Rydberg blockade on a 9×3 array, at detuning Δ = 0

27 atoms sit on a square grid of spacing 1:
  1  2  3
  4  5  6
  7  8  9
 10 11 12
 13 14 15
 16 17 18
 19 20 21
 22 23 24
 25 26 27
A radius of 2.1 blockades 104 pairs. No such pair may be doubly excited. In units of half the Rabi frequency, H = −Σ σˣᵢ − Δk on the allowed configurations, where k counts excited atoms and Δ = 0. Bound the lowest energy E₀.

Bounds, including those on Hψ/ψ, ⟨k⟩ and the cliques' levels, are rounded outwards (lower ones down, upper ones up). Widths come from the printed bounds.

Keeping the blockade only inside the cliques {1,2,3,5}, {4,7,8,10}, {6,9,12}, {11,13,14,15,17}, {16,19,20,22}, {18,21,24}, {23,25,26,27} enlarges the space, which can only lower the energy. Each clique is then a superatom whose drive grows as √size, with lowest level −√5 > −2.237, −√4 = −2 and −√3 > −1.733, so E₀ ≥ −2.237 − 4×2 − 2×1.733 = −13.703.

Off-diagonal elements are ≤ 0, so E₀ ≥ min Hψ/ψ for any ψ > 0 (Barta). The N(k) configurations with k excitations leave at most F(k) atoms free to be excited. Take ψ = 0.47ᵏ. Then Hψ/ψ (last column) is lowest for an excited set that leaves the most free:
k | N | such a set | its free atoms | F | −k/0.47 − 0.47F ≥
0 | 1 | {} | {1…27} | 27 | −12.69
1 | 27 | {1} | {6,8…27} | 21 | −12
2 | 247 | {1,6} | {10,11,13…27} | 17 | −12.25
3 | 918 | {1,6,10} | {15,17…27} | 12 | −12.03
4 | 1352 | {1,6,10,15} | {19,20,22…27} | 8 | −12.28
5 | 674 | {1,6,10,15,19} | {24,26,27} | 3 | −12.05
6 | 70 | {1,6,10,15,19,24} | {} | 0 | −12.77
So this ψ gives E₀ ≥ −12.77. From above, ψ = 0.4ᵏ weights the rows by N×0.16ᵏ ≈ 1, 4.32, 6.32, 3.76, 0.886, 0.0707, 0.00117. The unrounded weights give ⟨k⟩ ≥ 1.965, so E₀ ≤ −(2/0.4)⟨k⟩ ≤ −9.82.

Now let ψ be any function of k. Barta gives E₀ ≥ −12.16 if every ratio r(k) = ψ(k+1)/ψ(k) has F(k)r(k) ≤ 12.16 − k/r(k−1). Rounding each down:
  r(0) = 12.16/27 → 0.45
  r(1) = (12.16 − 1/0.45)/21 → 0.473
  r(2) = (12.16 − 2/0.473)/17 → 0.466
  r(3) = (12.16 − 3/0.466)/12 → 0.476
  r(4) = (12.16 − 4/0.476)/8 → 0.469
  r(5) = (12.16 − 5/0.469)/3 → 0.499
and finally 12.16 − 6/0.499 ≈ 0.14 ≥ 0. This is a tridiagonal eigenproblem with squared off-diagonals (k+1)F(k) = 27, 42, 51, 48, 40, 18. Rayleigh's upper bound replaces F(k) by its mean (k+1)N(k+1)/N(k), giving 27, 2²×247/27 ≈ 36.6, 3²×918/247 ≈ 33.4, 4²×1352/918 ≈ 23.6, 5²×674/1352 ≈ 12.5, 6²×70/674 ≈ 3.74.

Or each excited atom brings its own factor:
atoms | neighbours | factor | true occupation ≈
1, 3, 25, 27 | 1: {2,3,4,5,7} | 0.52 | 0.13
2, 26 | 2: {1,3,4,5,6,8} | 0.52 | 0.09
4, 6, 22, 24 | 4: {1,2,5,6,7,8,10} | 0.49 | 0.09
7, 9, 19, 21 | 7: {1,4,5,8,9,10,11,13} | 0.44 | 0.08
10, 12, 16, 18 | 10: {4,7,8,11,12,13,14,16} | 0.5 | 0.08
13, 15 | 13: {7,10,11,14,15,16,17,19} | 0.48 | 0.08
5, 23 | 5: {1,2,3,4,6,7,8,9,11} | 0.25 | 0.03
8, 20 | 8: {2,4,5,6,7,9,10,11,12,14} | 0.42 | 0.04
11, 17 | 11: {5,7,8,9,10,12,13,14,15,17} | 0.45 | 0.05
14 | 14: {8,10,11,12,13,15,16,17,18,20} | 0.27 | 0.04
Of the 3289 configurations, none is worse than the first of these three:
  {5,12,13,21,22} excited, none free: −1/0.25 − 1/0.5 − 1/0.48 − 1/0.44 − 1/0.49 ≥ −12.397
  {2,9,10,18,19,26} excited, none free: −2/0.52 − 2/0.44 − 2/0.5 ≥ −12.392
  {2,7,12,16,21,25} excited, none free: −2/0.52 − 2/0.44 − 2/0.5 ≥ −12.392
So E₀ ≥ −12.397, against −12.77 with one factor.

Barta's and Rayleigh's bounds, each optimized separately, with parameters counted after symmetry and widths relative to the 10.0033 that driving provably gains:
  ψ(k), from the two tridiagonal eigenvalues (6 parameters): [−12.1512, −9.8556], 23%
  a factor per excited atom (10 parameters): [−12.3402, −9.9353], 24%
  × a function of k (15 parameters, 0.1 s): [−11.4612, −9.9558], 15%
  × a factor per free atom (25 parameters, 0.2 s): [−10.2262, −10.0000], 2.3%
  × pair factors at distance 2 in the blockade graph (56 parameters, 0.8 s): [−10.0937, −10.0010], 0.93%
  eigenvector (all 3289 configurations): [−10.0034, −10.0033]

Eigenvectors also give E₀ ≥ −9.4896 at Δ = −0.25 and −10.5587 at 0.25. By concavity in Δ, the ground state's ⟨k⟩ lies between 4(10.0033 − 9.4896) = 2.0548 and 4(10.5587 − 10.0033) = 2.2216.